The magnetization curve of the spin-1 Heisenberg strip of corner-sharing triangles with pendant spins

Each cell n ∈ ℤ has spins aₙ, bₙ and cₙ of length 1 (ħ = 1), and

H = H₀ − h Sᶻ_total, with H₀ = Σₙ [aₙ·bₙ + bₙ·aₙ₊₁ + 0.5 aₙ·aₙ₊₁ + bₙ·cₙ].

Bound M, the ground state's Sᶻ per cell, for h ≥ 0.

Bounds on energies, M and h are rounded outwards (lower ones down, upper ones up). Widths come from the printed bounds.

Let e(h) be the ground-state energy per cell. At h = 1.6, the translates of

K = 0.5 a₁·b₁ + 0.5 a₂·b₂ + b₁·a₂ + 0.5 a₁·a₂ + b₁·c₁ − 0.25 aᶻ₁ − 1.35 aᶻ₂ − 1.25 bᶻ₁ − 0.35 bᶻ₂ − 1.6 cᶻ₁

add up to H. The lowest sectors of K begin at −5.032 for total Sᶻ = 0 (51 states), −5.104 for 1 (45), −5.1053 for 2 (30) and −4.870 for 3 (15). So e(1.6) ≥ −5.106.

Below, L ≤ e comes in the same way from clusters of up to seven spins, with optimized weights. These are separate certificates, which are not printed, and L(1.6) = −5.075 improves on the bound from K. A matrix-product state with ⟨H₀⟩ ≤ ε and magnetization m (both rounded safely) gives e ≤ U = ε − hm, rounded up. Reversing all spins shows that M ≥ 0 for h > 0. A ground state at h is a trial state at h′, so (h′ − h)M ≤ U(h) − L(h′), and the best h′ on each side gives the last column. A cluster certificate proves M = 3 for h > 4.733.

h | ε | m | U | L | proved M
0 | −3.462 | 1 | −3.462 | −3.481 | within ±1.01
0.4 | −3.462 | 1 | −3.862 | −3.8706 | 0.952 to 1.011
0.8 | −3.462 | 1 | −4.262 | −4.2689 | 0.978 to 1.017
1.2 | −3.462 | 1 | −4.662 | −4.6701 | 0.989 to 1.033
1.6 | −3.462 | 1 | −5.062 | −5.075 | 0.992 to 1.065
2 | −3.462 | 1 | −5.462 | −5.488 | 0.99 to 1.24
2.4 | −2.8055 | 1.2923 | −5.907 | −5.958 | 1.04 to 1.58
2.8 | −2.077 | 1.5725 | −6.48 | −6.538 | 1.30 to 1.84
3.2 | −1.216 | 1.8592 | −7.1654 | −7.215 | 1.56 to 2.09
3.6 | −0.4693 | 2.0801 | −7.9576 | −8 | 1.85 to 2.33
4 | 0.4996 | 2.3363 | −8.8456 | −8.888 | 2.11 to 2.49
4.4 | 1.2657 | 2.5188 | −9.817 | −9.839 | 2.32 to 2.71
4.8 | 3.5 | 3 | −10.9 | −10.9 | 3

The trial energy −3.462 − h exceeds L(0) by at most 0.019 and L(2) by at most 0.026, so 1 − 0.019/h ≤ M ≤ 1 + 0.026/(2 − h) in between. For 0.5 ≤ h ≤ 1.5, this keeps M within 0.962 to 1.052, where 1 is 1/3 of saturation. The trial state at h = 0 has, averaged over n, ⟨aᶻₙ⟩ = 0.780, ⟨bᶻₙ⟩ = −0.641, ⟨cᶻₙ⟩ = 0.861, ⟨aₙ·bₙ⟩ = −1.242, ⟨bₙ·aₙ₊₁⟩ = −1.242, ⟨aₙ·aₙ₊₁⟩ = 0.797 and ⟨bₙ·cₙ⟩ = −1.377.

At h = 1.2, the rows 0.4 and 1.6 give (−3.8706 + 4.662)/0.8 ≤ M ≤ (−4.662 + 5.075)/0.4. That interval depends on the cluster (a run of sites in the order a₁, b₁, c₁, a₂, …) as follows. The row a₁…b₂ beats the −5.106 of K on the same cluster, because K has simple weights in place of the optimal ones.

best of up to three clusters of each length, by the sum of both L | L(0.4) | L(1.6) | M(1.2) | width, as a part of saturation | time
a₁…a₂ | −3.948 | −5.337 | 0.89 to 1.69 | 27% | 0.03 s
a₁…b₂ | −3.896 | −5.101 | 0.95 to 1.10 | 5.0% | 0.1 s
a₁…c₂ | −3.895 | −5.099 | 0.95 to 1.10 | 5.0% | 0.3 s
first table (up to 7 spins) | −3.8706 | −5.075 | 0.989 to 1.033 | 1.5% | 0.4 s

The rounded table can't prove an exactly flat plateau, but it limits how wide one can be. A state of magnetization M has ⟨H₀⟩ ≥ L + hM for every row of the first table. To be a ground state it must lie at or below every trial energy, which is possible only between the fields listed here for chosen values of M.

M | ⟨H₀⟩ ≥ | lowest h | highest h
0 | −3.481 | 0 | (−3.462 + 3.481)/1 ≤ 0.02
1 | −3.4689 | 0 | (−2.8055 + 3.4689)/(1.2923 − 1) ≤ 2.27
2 | −0.8 | (−0.8 + 2.077)/(2 − 1.5725) ≥ 2.98 | (0.4996 + 0.8)/(2.3363 − 2) ≤ 3.87